Borromean windows of AABB and its parts, in Morse wells

Particles move in the three-dimensional continuum at zero total momentum, with H = Σkᵢpᵢ² + gΣxᵢⱼ v(rᵢⱼ), p = −i∇ and v(r) = 2 exp(−2r) − exp(−r). Here k = ħ²/2m is 1 for A and 1/3 for B, and x is 0 for AA, 1 for AB and 0 for BB. Like particles are bosons. For AAB, ABB and AABB, numbered as written, bound the critical g above which H has negative spectrum. Which can be bound while none of their parts is?

Bounds are rounded outwards (lower ones down, upper ones up), which can only narrow a proved window. The table's ratios come from the printed bounds, and are also rounded outwards.

Counting nodes at zero energy shows that p² + gv first binds at g₀ ∈ [2.3818, 2.3819]. So a pair binds at g₀(kᵢ + kⱼ)/x, which is in [3.175, 3.176] for AB.
If the kinetic energy T is at least Σaᵢⱼpᵢⱼ², with each pᵢⱼ conjugate to rᵢⱼ, then H ≥ 0 for g ≤ g₀ min(a/x). The naive shares (kᵢ + kⱼ)/(number of bodies − 1) drop each pair's overall motion, and Hall and Post's (kᵢ + kⱼ)(mᵢ + mⱼ)/Σm do not. Better still, take a simplex with squared edges Dᵢⱼ, put (Dⱼₗ − Dᵢₗ)/2Dᵢⱼ of each spectator's pₗ into pᵢⱼ, match T whenever pᵢ = −pⱼ and the rest vanish, and tune D until a is nearly proportional to x. Shares and their equations are exact rationals, used unrounded, and decimals of a/x are rounded down. In the other direction, a trial state has negative energy above g = ⟨T⟩/⟨−Σxv⟩.

AAB. For AB, the naive a/x = 2/3 gives 1.587, and Hall and Post's 16/15 gives 2.540. Edges D₁₂ = 61 and D₁₃ = 35 give p₁₂ = (p₁ − p₂)/2 and p₁₃ = (p₁ − p₃)/2 − (13/35)p₂. Matching needs
a₁₂ + 1.5188 a₁₃ ≈ 2
(1/4) a₁₂ + 1.0165 a₁₃ ≈ 1.333
so T ≈ 0.01260 p₁₂² + 1.309 (p₁₃² + p₂₃²). Now a/x ≥ 1.308, and nothing binds up to 3.115.

ABB. For AB, the naive a/x = 2/3 gives 1.587, and Hall and Post's 16/21 gives 1.814. Edges D₁₂ = 21 and D₂₃ = 23 give p₁₂ = (p₁ − p₂)/2 + (1/21)p₃ and p₂₃ = (p₂ − p₃)/2. Matching needs
1.2046 a₁₂ + (1/4) a₂₃ ≈ 1.333
0.5998 a₁₂ + a₂₃ ≈ 0.6667
so T ≈ 1.106 (p₁₂² + p₁₃²) + 0.003225 p₂₃². Now a/x ≥ 1.106, and nothing binds up to 2.634.

AABB. For AB, the naive a/x = 4/9 gives 1.058, and Hall and Post's 2/3 gives 1.587. Edges D₁₂ = 120, D₁₃ = 82 and D₃₄ = 69 give p₁₂ = (p₁ − p₂)/2, p₁₃ = (p₁ − p₃)/2 − (19/82)p₂ − (13/164)p₄ and p₃₄ = (p₃ − p₄)/2. Matching needs
a₁₂ + 2.1416 a₁₃ ≈ 2
(1/4) a₁₂ + 1.4308 a₁₃ + (1/4) a₃₄ ≈ 1.333
0.7081 a₁₃ + a₃₄ ≈ 0.6667
so T ≈ 0.01253 p₁₂² + 0.9280 (p₁₃² + p₁₄² + p₂₃² + p₂₄²) + 0.009558 p₃₄². Now a/x ≥ 0.9280, and nothing binds up to 2.210.

Sums of correlated Gaussians (their number and time in brackets) give upper bounds. A cluster also has negative spectrum once any part of it does, which gives the better upper bound 3.176 for AAB (from AB). The last column is the critical g relative to the g at which one of the cluster's pairs first binds, so it is at most 1.
cluster | critical g ≥ | ≤, small basis | ≤, large basis | ratio
AAB | 3.115 | 3.196 (8, 0.1 s) | 3.179 (32, 1.5 s) | [0.980, 1.000]
ABB | 2.634 | 3.018 (8, 0.2 s) | 2.993 (32, 1.4 s) | [0.829, 0.943]
AABB | 2.210 | 2.695 (10, 0.5 s) | 2.683 (48, 11 s) | [0.695, 0.846]
For AAB no window below the pair's 3.175 is proved. ABB is bound with no bound part for 2.993 < g ≤ 3.175. AABB has negative spectrum before any pair does, but ABB is only excluded up to 2.634, so which of them binds first is undecided.